CH₃ torsion in 1-methylpyrazole: the A–E splitting

The CH₃ group of 1-methylpyrazole (SMILES Cn1cccn1) turns about its C–N bond. In cm⁻¹, on 2π-periodic functions,

H = −5.54 d²/dφ² + V, V = 112(1 − cos 3φ)/2 − 25(1 − cos 6φ)/2.

V was fitted to MP2/def2-TZVP energies along a relaxed scan, and F = 5.54 comes from the reduced moment of inertia; the rounded numbers define H.

H mixes the waves exp(imφ) only within a class of m modulo 3. Let E_A and E_E be the lowest levels for m ≡ 0 and m ≡ 1, and bound δ = E_E − E_A. All claims are about this model, not about experiment.

Bounds, including derived ones, are rounded outwards (lower ones down, upper ones up). Widths, ratios and the difference of two Ritz values come from the printed numbers.

With c = cos 3φ, V = 31 − 56c + 25c² ≥ 0. The positive function exp(bc) has local energy Hψ/ψ = V + 49.86(bc − b²(1 − c²)). At b = 0.4 that is 23.0224 − 36.056c + 32.9776c², least at c = 0.547, so by Barta's inequality both levels are at least 13.16.

In plane waves the diagonal is 5.54m² + 43.5, and m is coupled to m ± 3 by −28 and to m ± 6 by 6.25. For E_E keep the 3 waves m = −2, 1, 4, whose diagonal entries are 65.66, 49.04, 132.14. The lowest eigenvector of this block is about (0.535, 0.825, 0.184), and gives E_E ≤ 24.641.

Since V ≥ 0 and E_E ≤ 24.7, on the omitted waves H − E_E is at least the diagonal matrix 5.54m² − 24.7, which is 113.8 at m = −5, 246.76 at m = 7, 329.86 at m = −8 and 529.3 at m = 10, and larger beyond. Eliminating them (a Schur complement) therefore takes at most Σₘ H_am H_mb/(5.54m² − 24.7) from the block, as a matrix in a and b. The corners lose 28²/113.8 + 6.25²/329.86 = 7.0077 at m = −2 and 28²/246.76 + 6.25²/529.3 = 3.2510 at m = 4; the off-diagonal entries beside them lose −1.54 and −0.709, and the diagonal loses 0.502 at m = 1. With 23.644 subtracted from its diagonal, the lowered block has the positive pivots 35.01, 4.892, 0.033. So E_E ≥ 23.644.

Keeping more waves of least |m| in each class gives:

waves | E_A | E_E | δ | width/final δ | time
1 | [−204, 44] | ≤ 49.1 | no bound | – | 2 ms
3 | [22.856, 23.026] | [23.644, 24.641] | [0.6, 1.8] | 1.1 | 10 ms
5 | [22.895, 22.908] | [23.965, 23.977] | [1.057, 1.082] | 0.023 | 10 ms
7 | [22.89621, 22.89632] | [23.96648, 23.96695] | [1.07016, 1.07074] | 0.00054 | 30 ms
9 | [22.896217, 22.896219] | [23.966518, 23.966520] | [1.070299, 1.070303] | 3.7×10⁻⁶ | 50 ms

With 1 wave the omitted floor, 22.16 at |m| = 2, is not above the rounded upper bound 49.1, so E_E has no Schur bound. Barta's bound misses E_A by 9.7, or 9.1 times δ, and the Schur bound overtakes it with 3 waves. The two levels' brackets separate with 3 waves. The difference of two Ritz values is no bound: with 1 wave it is 5.1. For 1-methylpyrazole the splitting is 32.086 to 32.087 GHz, 0.193 of the free rotor's value 5.54 cm⁻¹.

Changing one thing at a time:

change | waves | E_A | δ | lower end/1.070299
CD₃ (F = 2.93) | 9 | [16.422, 16.423] | [0.1303, 0.1304] | 0.122
CT₃ (F = 2.06) | 11 | [13.452, 13.453] | [0.03020, 0.03022] | 0.0282
cos 6φ term dropped | 7 | [33.282, 33.283] | [0.894924, 0.895009] | 0.836
coefficient 112 lowered to 95 | 9 | [19.258, 19.259] | [1.451, 1.452] | 1.36
coefficient 112 raised to 130 | 9 | [26.387, 26.388] | [0.7796, 0.7797] | 0.728

Without the term in cos 6φ H is Mathieu's operator with q = 112/49.86 ≈ 2.24629. The deep-well formula 299.16·√(2/π)·q^(3/4)·exp(−4√q) gives 1.091, which is 1.22 times the certified 0.894924.

Gaps and ratios use the printed bounds unless stated. Intermediate decimals and uncertified values are each rounded from full precision. The final splitting is the row with 9 waves.